13 repelling beads joined by 12 springs

Classical beads a to m move in three dimensions. Each of the springs ab, bc, bd, be, ef, ej, fg, fh, fi, jk, jl, jm has the energy r²/2, and each of the 78 pairs of beads adds 1/r, r being their distance. Springs can cross. Enclose the lowest energy E₀.

Bounds are rounded outwards (lower ones down, upper ones up), the best c down, and energies in other dimensions up. Unless stated otherwise, gaps come from the printed bounds.

For any w > 0, 1/r ≥ m(w) − wr²/2 with m = (3/2)w^(1/3), and equality at w = 1/r³. Giving each pair a weight w leaves Σ m(w) plus a quadratic form in the positions, with the matrix Ω = L − L(w), where L is the springs' graph Laplacian and L(w) that of the weights. So Ω ⪰ 0 proves E₀ ≥ Σ m(w).

Equal weights. The degrees are 1, 4, 1, 1, 3, 4, 1, 1, 1, 4, 1, 1, 1, and det(λ − L) = λ(λ − 1)⁶(λ² − 5λ + 1)²(λ² − 8λ + 13). Its lowest nonzero root, 0.2087, must cover the eigenvalue 13w of L(w), so w = 0.01605 (rounded down) and E₀ ≥ 29.51.

Paths. There are 12, 21, 18, 27 pairs at graph distances D = 1, 2, 3, 4. Try w = c/D³. By Cauchy–Schwarz a pair's r² is at most D times the sum of r² along a shortest path, so it loads each spring there by c/D², shared equally among such paths. The loads, divided by c, are
be ef ej: 1 + 5/4 + 12/9 + 18/16 = 4.7083
ab bc bd fg fh fi jk jl jm: 1 + 3/4 + 2/9 + 6/16 = 2.3472
Loads up to 1 keep Ω ⪰ 0, so c ≈ 0.2124. The unrounded c gives m ≈ 0.8950, 0.4475, 0.2983, 0.2237 and E₀ ≥ 31.54. Testing Ω directly allows c = 0.3243, for 36.32.

Free weights. E is convex in the Gram matrix of the beads, so its minimum in 12 dimensions is easy to find, and its unrounded distances give the best w, here rounded down.
pairs | D | r | w | m | r in 3D
ab bc bd fg fh fi jk jl jm | 1 | 1.319 | 0.436 | 1.13742 | 1.31–1.32
be ef ej | 1 | 1.942 | 0.136 | 0.77138 | 1.96
ac ad cd gh gi hi kl km lm | 2 | 1.891 | 0.147 | 0.79164 | 1.82–1.94
ae ce de eg eh ei ek el em | 2 | 2.896 | 0.0411 | 0.51765 | 2.90–2.97
bf bj fj | 2 | 3.364 | 0.0262 | 0.44551 | 3.39
af aj bg bh bi bk bl bm cf cj df dj fk fl fm gj hj ij | 3 | 4.167 | 0.0138 | 0.35979 | 3.82–4.64
ag ah ai ak al am cg ch ci ck cl cm dg dh di dk dl dm gk gl gm hk hl hm ik il im | 4 | 4.895 | 0.00852 | 0.30636 | 4.11–5.60
Ω has the diagonal 0.15, 2.421, 0.15, 0.15, 2.222, 2.421, 0.15, 0.15, 0.15, 2.421, 0.15, 0.15, 0.15, and exact elimination finds only the positive pivots 0.150, 0.303, 0.006, 0.005, 0.373, 1.22, 0.002, 0.002, 0.001, 0.02, 0.002, 0.002. So E₀ ≥ 40.41. Weights of 14 digits (0.02 s) give 40.44, and with the best of 150 descents in 3D,
40.44 ≤ E₀ ≤ 40.59.

Relative to the upper bound, the gap is 27% with equal weights, 22% with paths, 11% with the best c and 0.37% with free weights. The relaxed optimum spans 8 dimensions (numerically), with Σx² = 38.0, 38.0, 1.79, 1.79, 1.79, 1.79, 1.79, 1.79 along its principal axes. The trial has Σx² = 41.3, 41.3, 5.62. Of the gap, from unrounded values, 0.3% is the quadratic form Ω, and the tangents lose 99.7%, led by the rows of ag (70.1%), af (23.2%) and ac (5.6%). The best energies found in 1D (54.20) and in 2D (41.30) obey the same bound.